Extended Bose–Hubbard model on the body-centred cubic lattice at fixed chemical potential: moment bootstrap

Each site of the infinite body-centred cubic lattice holds any number of bosons, n = b†b. A site has 8 neighbours.
H = −Σ_⟨ij⟩ (b_i†b_j + h.c.) + 3 Σ_⟨ij⟩ n_i n_j + 30 Σ n_i(n_i − 1) − 44 Σ n_i.
Bound e, the lowest energy per site over all particle numbers.

Bounds and proved ranges are rounded outwards (lower ends down, upper ends up). Gaps come from the rounded bounds.

For a first lower bound, dropping (b_i − b_j)†(b_i − b_j) ≥ 0 and n_i n_j ≥ 0 from every bond leaves 30n(n − 1) − 52n on each site. For n = 0, 1, 2, … this convex function starts 0, −52, −44, 24, so e ≥ −52.

Trial states give the upper bounds −32 from mean-field theory, which has n = 1; −32.070 from a product of clusters of 4 sites. A pair gas starts from n = 1 everywhere, with energy −32. Exciting a bond to the normalized first-order correction to its two sites costs Δ = 57, with matrix element τ = 2. Let ψ be the square root of a distribution that excites disjoint bonds with weight y² each, y = 0.034. As ψ ≥ 0 and no off-diagonal element of H is positive, other hops can be dropped, and a bond that is excited with probability w adds at most w(Δ − 2τ/y). The monomer–dimer recursion gives w ≥ 0.001136. With 4 bonds per site that adds at most −0.275, so e ≤ −32.275.

The bootstrap works with the moments of a large periodic lattice's ground state, which stays a ground state when averaged over the space group, complex conjugation and the global phase. Let 1 be a neighbour of site 0, and average over the choices. Then
e = −44⟨n⟩ + 30⟨b†²b²⟩ − 8⟨b₀†b₁⟩ + 12⟨n₀n₁⟩.
Minimizing this under constraints that the ground state obeys gives a lower bound. For any operators O, the matrix ⟨O†O′⟩ is positive (positivity), and ⟨[H, O]⟩ = 0 (stationarity). As no O can lower the energy, the matrix G(O, O′) = ½⟨O†[H, O′] + O′†[H, O]⟩ is positive too (stability). For example,
G(b, b) = 44⟨n⟩ − 60⟨b†²b²⟩ + 8⟨b₀†b₁⟩ − 24⟨n₀n₁⟩
G(b†, b†) = −44 + 100⟨n⟩ + 60⟨b†²b²⟩ − 8⟨b₀†b₁⟩ + 24⟨n₀n₁⟩
G(n, n) = 8⟨b₀†b₁⟩
G(b², b²) = 28⟨b†²b²⟩ − 120⟨b†³b³⟩ + 16⟨b₀†²b₀b₁⟩ − 48⟨b₀†²b₁†b₀²b₁⟩
G(b†b², b†b²) = −16⟨b†²b²⟩ − 136⟨b†³b³⟩ − 60⟨b†⁴b⁴⟩ + 16⟨b₀†²b₀b₁⟩ − 24⟨b₀†²b₁†b₀²b₁⟩ + 8⟨b₀†³b₀²b₁⟩ − 24⟨b₀†³b₁†b₀³b₁⟩
G(b†², b†²) = −56 + 704⟨n⟩ + 692⟨b†²b²⟩ + 120⟨b†³b³⟩ − 32⟨b₀†b₁⟩ + 192⟨n₀n₁⟩ − 16⟨b₀†²b₀b₁⟩ + 48⟨b₀†²b₁†b₀²b₁⟩
G(b, b†b²) = −16⟨b†²b²⟩ − 60⟨b†³b³⟩ + 8⟨b₀†²b₀b₁⟩ − 24⟨b₀†²b₁†b₀²b₁⟩

The first rung is positivity for the operators 1, b₀², b₀³, and b, b† and n on site 0 and its 8 neighbours. Later rungs add stationarity and stability, which grow with the moments in use, and these groups of operators with their adjoints (not counting any that the first rung has):
hops (16 operators): b_i†b_j, n_j on bonds at site 0
cubics (82 operators): b_i, n_i b_i, n_i b_j, b_i†b_j² on the hops' bonds
pairs (33 operators): b_i², b_i b_j there
quartics (49 operators): b_i†²b_i², b_i†²b_i b_j, n_i n_j there
integers: ⟨O†(n₀ − m)(n₀ − m − 1)O′⟩ is positive, for m = 0…3 and O of degree 2 or less
Each dual certificate is checked in interval arithmetic. Its residual is controlled by a priori bounds ⟨b†ᵏbᵏ⟩ ≤ 1.9, 1.7, 0.70, 0.23, … for k = 1, 2, …, which follow from G(bᵏ, bᵏ) ≥ 0.

Each row keeps the earlier constraints. Where there was a choice, the first column shows the gap that each candidate would leave, and the best was taken. Gaps to −32.275 are relative to the size of the best trial state's retained hopping energy, which is 0.535.
gap if added | added | moments | largest matrix | e ≥ | gap | seconds (other candidates excluded)
– | first rung | 11 | 10 | −40.001 | 1444% | 0.03
– | stationarity and stability | 30 | 10 | −40.001 | 1444% | 0.03
hops 261%, cubics 224%, pairs 1444%, quartics 1444%, integers 932% | cubics | 84 | 50 | −33.475 | 224% | 0.2
hops 84%, pairs 184%, quartics 90%, integers 221% | hops | 157 | 50 | −32.725 | 84% | 0.3
pairs 79%, quartics 59%, integers 64% | quartics | 930 | 75 | −32.588 | 59% | 6
pairs 55%, integers 47% | integers | 930 | 75 | −32.528 | 47% | 7
– | pairs | 930 | 75 | −32.524 | 47% | 9
The last rung has 34 stationarity equations. Its gap is 216% without stability, 64% without quartics, 57% without hops, 56% without cubics, 55% without integers and still 47% without pairs or without stationarity.

Some optimal moments of the first and last rungs follow. They are uncertified, and quantities at an optimum use their unrounded values. Extremizing a moment on the last rung, with the energy held below the best trial state's, proves a range for it. A dash marks a first-rung moment that isn't in e, or a range that wasn't calculated.
moment | first rung | last rung | proved range
⟨n⟩ | 1.000 | 0.996 | 0.965 to 1.007
⟨b†²b²⟩ | 0.000 | 0.029 | 0.007 to 0.048
⟨b₀†b₁⟩ | 1.00 | 0.18 | 0.06 to 0.24
⟨n₀n₁⟩ | 1.000 | 0.987 | –
⟨b†³b³⟩ | – | 0.0003 | –
At the last optimum, G(b, b†b²)² ≤ G(b, b) G(b†b², b†b²) reads 0.345² ≤ 19.8 × 0.376. The bounds leave open whether the density is exactly 1. In all, −32.524 ≤ e ≤ −32.275. Fitted to the last rung's moments, the operator A ≈ b₀ − 7n₀b₀ + 1.14 Σ_j b_j − 0.049n₀ Σ_j b_j − 3.2 Σ_j n_j b_j has ⟨A†A⟩ = 0.016 before rounding, against 1.0 for its first term alone, so its square is a nearly tight constraint.

With stationarity, stability, cubics, hops and quartics added, at other chemical potentials:
coefficient of Σ n | e ≥ | trial state's e | ⟨n⟩
−14 | −7.87 | −7.04 | 0.44 to 0.70
−29 | −18.26 | −17.43 | 0.67 to 1.01
−59 | −47.50 | −47.27 | 0.981 to 1.049
−74 | −63.74 | −62.77 | 1.02 to 1.37